Can H₇⁶⁺ as a piece of the face-centred cubic lattice hold together at any size?

Nuclei 1–7, each of charge 1, are fixed at (0,0,1), (0,1,0), (0,1,2), (1,0,0), (1,0,2), (1,1,1) and (2,2,1), in units of a/√2. An electron in ℝ³, at distances r₁, …, r₇ from them, has H = −½Δ − 1/r₁ − … − 1/r₇ in atomic units. Does its ground energy E(a), plus the nuclear repulsion, ever fall below hydrogen's −0.5? If the charges are multiplied by t, below which t* does some size fall under the scaled atom's −0.5t²?

Bounds are rounded outwards (lower ones down, upper ones up), with coefficients of −1/a² rounded up and sizes after "up to" rounded down. The gap comes from the printed bounds.

The point group C₂v makes the sites within {2–5} equivalent. The repulsion is u/a with u = 12/1 + 2/1.41 + 6/1.73 + 1/2, which with exact distances is between 17.3 and 17.4. So H₇⁶⁺ can be bound only where B = a(−0.5 − E) exceeds u.

Large a. For any vector field F, ‖∇ψ + Fψ‖² ≥ 0 shows that E is above the least value of W = potential + ½div F − ½F². Take F radial, of size Z(1 − r²/(0.5a)²), within 0.5a of each nucleus Z, and zero elsewhere. There the other charges Z′, at distances xa, attract by at most Φ/a + Gr/a², with Φ = Σ Z′/x and G = Σ Z′/(x(x − 0.5)). So W ≥ −Z²/2 − Φ/a − Gr/a² + (Z²r²/2 − 2Zr)/(0.5a)². Minimizing over r leaves −Z²/2 − Φ/a − (2 + 0.25G/Z)²/(0.5a²). Outside, W is harmonic, and it jumps up on leaving a sphere, so it is no lower. With exact distances and Φ and G rounded up, E is above the least of these:
site 1: Φ = 5/1 + 1/2 ≈ 5.5 and G = 5/(1×0.5) + 1/(2×1.5) ≈ 10.34, giving −0.5 − 5.5/a − 42.1/a²;
site 2: Φ = 3/1 + 1/1.41 + 2/1.73 ≈ 4.87 and G = 3/(1×0.5) + 1/(1.41×0.914) + 2/(1.73×1.23) ≈ 7.72, giving −0.5 − 4.87/a − 30.9/a²;
site 6: Φ = 6/1 ≈ 6 and G = 6/(1×0.5) ≈ 12, giving −0.5 − 6/a − 50/a²;
site 7: Φ = 1/1 + 4/1.73 + 1/2 ≈ 3.81 and G = 1/(1×0.5) + 4/(1.73×1.23) + 1/(2×1.5) ≈ 4.21, giving −0.5 − 3.81/a − 18.7/a².

Small a. E rises with a (Lieb–Simon) from the united atom's −24.5, so B ≤ u up to a = 17.3/24 ≥ 0.72. Birman–Schwinger floors carry that on. They keep 3 shells of Sturmians a site, and overstate the attraction by giving all later shells the next one's strength, 1/4:
E(0.72) ≥ −7.93 covers a ≤ 17.3/7.43, so up to 2.3.
E(2.3) ≥ −3.56 covers a ≤ 17.3/3.06, so up to 5.6.
From 5.6 on, the large-a formula gives B ≤ 15.0 ≤ 17.3. So no size of this H₇⁶⁺ is bound. With 1 and 2 shells the steps only get to 2.3 and 4.3. It takes 2 steps with 3 shells (40 ms) and 2 steps with 4 shells (50 ms).

Charges times t, at size a/t, have t² times the energy and t³ times the repulsion, so t* = sup B/u. (Below it the cluster beats one atom and bare nuclei, though it may still break up in other ways.) The floors below use 11 shells, or where starred Neumann bracketing with a sphere around each nucleus. Between rows E rises, and a²E lies above its chord, being a minimum of functions linear in a. That gives a ceiling on B throughout the stretch from the row before. The last column, from Gaussians, is uncertified.
a | E ≥ | B ≤ | B ≤, throughout | B ≈
0.5 | −9.993 | 4.75 | 5.00 | 4.75
1 | −6.244 | 5.75 | 5.75 | 5.74
1.5 | −4.591 | 6.14 | 6.14 | 6.13
2 | −3.652 | 6.31 | 6.31 | 6.30
2.5 | −3.046 | 6.37 | 6.37 | 6.36
3 | −2.622 | 6.37 | 6.38 | 6.35
4 | −2.073 | 6.30 | 6.38 | 6.26
5 | −1.743 | 6.22 | 6.30 | 6.15
6 | −1.535 | 6.21 | 6.24 | 6.07
8 | −1.306 | 6.45 | 6.46 | 6.02
10 | −1.197 | 6.97 | 6.97 | 6.01
12 | −1.147 | 7.77 | 7.77 | 6.01
15 | −1.076* | 8.64 | 8.64 | 6.00
20 | −0.9051* | 8.11 | 8.65 | 6.00
Beyond 20, the large-a formula gives B ≤ 8.5. At a = 2.5 a Sturmian trial function has E ≤ −3.037, so B reaches 6.34. The ceiling 8.65 comes from 15 ≤ a ≤ 20, where B is really about 6.00, so most of the slack there is in the floors. So 6.34/17.4 ≤ t* ≤ 8.65/17.3, or t* is in [0.364, 0.500], a gap of 37% of the lower end.